Pair binding on a seven-site cluster with 12 bonds in the repulsive Hubbard model, over a range of U

The seven sites have one orbital each, and the 12 bonds are 1–2–3–4–5, 1–3, 1–4, 1–5, 2–4, 2–5, 2–6, 2–7 and 3–5. The Hamiltonian is H = −t Σ hᵢⱼ + U Σ nᵢ↑nᵢ↓, where hᵢⱼ = Σσ (c†ᵢσ cⱼσ + h.c.) hops along a bond. Here t = 1, so energies are in units of t.

E(N) is the lowest energy of this finite model with N electrons, and Δ = E(6) + E(4) − 2E(5) is negative when a pair binds. What is its sign throughout 6 ≤ U ≤ 16?

Lower bounds are rounded down, intervals where Δ's sign is proved are rounded inwards, and those that contain a change of sign outwards. Percentages come from the printed intervals.

The one-electron levels are −4.105, −0.777, 0, 1 (three times) and 1.882, so five free electrons leave an open shell, with one in the orbital at 0. Values on a grid prove nothing in between, but each E is a minimum of functions linear in U, and so is concave. It therefore lies above the chord through any two lower bounds, between their points, and below the straight line ⟨H(U)⟩ of any one trial state, whose slope is that state's number of doubly occupied sites. The lower bounds below come from verified Cholesky factorizations (the numbers of multiplets are 441 for N = 4, 735 for N = 5 and 1225 for N = 6; 1.3 s in all), and the lines from the lowest state at each point, rounded upwards.

U | E(4) ≥ | line above E(4) | E(5) ≥ | line above E(5) | E(6) ≥ | line above E(6)
6 | −8.0760 | −8.861 + 0.1309U | −6.4648 | −8.0508 + 0.2644U | −4.7477 | −6.1491 + 0.2336U
6.7 | −7.9895 | −8.7713 + 0.1167U | −6.2921 | −7.8337 + 0.2302U | −4.5941 | −5.9744 + 0.2061U
7 | −7.9553 | −8.7347 + 0.1114U | −6.2251 | −7.7462 + 0.2174U | −4.5338 | −5.903 + 0.1957U
8 | −7.8519 | −8.62 + 0.0961U | −6.0518 | −7.1012 + 0.1312U | −4.3537 | −5.6795 + 0.1658U
9.8 | −7.6986 | −8.4386 + 0.0756U | −5.8453 | −6.828 + 0.1003U | −4.0934 | −5.3292 + 0.1262U
12 | −7.5527 | −8.2523 + 0.0584U | −5.6543 | −6.5552 + 0.0751U | −3.8540 | −4.9788 + 0.0938U
16 | −7.3616 | −7.9876 + 0.0392U | −5.4136 | −6.1841 + 0.0482U | −3.5555 | −4.5041 + 0.0593U

The lines above the mean of E(4) and E(6) from U = 12 and 16 meet at U ≈ 13.7691, at a height of −5.5677. The rival chord, under E(5), is at −5.5478 there and clears both ends too, so Δ < 0 on that whole interval. Between U = 6 and 6.7, the chord under the mean of E(4) and E(6) minus the line −8.0508 + 0.2644U above E(5) goes from 0.05255 to −0.01248, which gives Δ > 0 from 6 up to 6.565. Between U = 7 and 6.7, the chord under E(5) minus the line −7.31885 + 0.15355U above the mean of E(4) and E(6) goes from 0.0189 to −0.002035, which gives Δ < 0 from 7 down to 6.730. The points were chosen one at a time, each near the middle of a long stretch that was still open. Using every interval's chords and the lines from its two ends, they decide this much:

point added | proved | share of the range left open
6 and 16 | Δ > 0 on (6, 6.31); Δ < 0 on (15.21, 16) | 89%
12 | Δ > 0 on (6, 6.35); Δ < 0 on (11.19, 16) | 48%
8 | Δ > 0 on (6, 6.47); Δ < 0 on (7.34, 9.59) and (9.94, 16) | 12%
7 | Δ > 0 on (6, 6.59); Δ < 0 on (6.79, 9.59) and (9.94, 16) | 5.5%
9.8 | Δ > 0 on (6, 6.59); Δ < 0 on (6.79, 16) | 2.0%
6.7 | Δ > 0 on (6, 6.692); Δ < 0 on (6.711, 16) | 0.19%

Δ changes sign somewhere in 6.692 ≤ U ≤ 6.711. Repulsion alone thus binds a pair here: at U = 8, two copies of the cluster gain at least 0.1007 (in units of t) by holding 4 and 6 electrons instead of 5 each.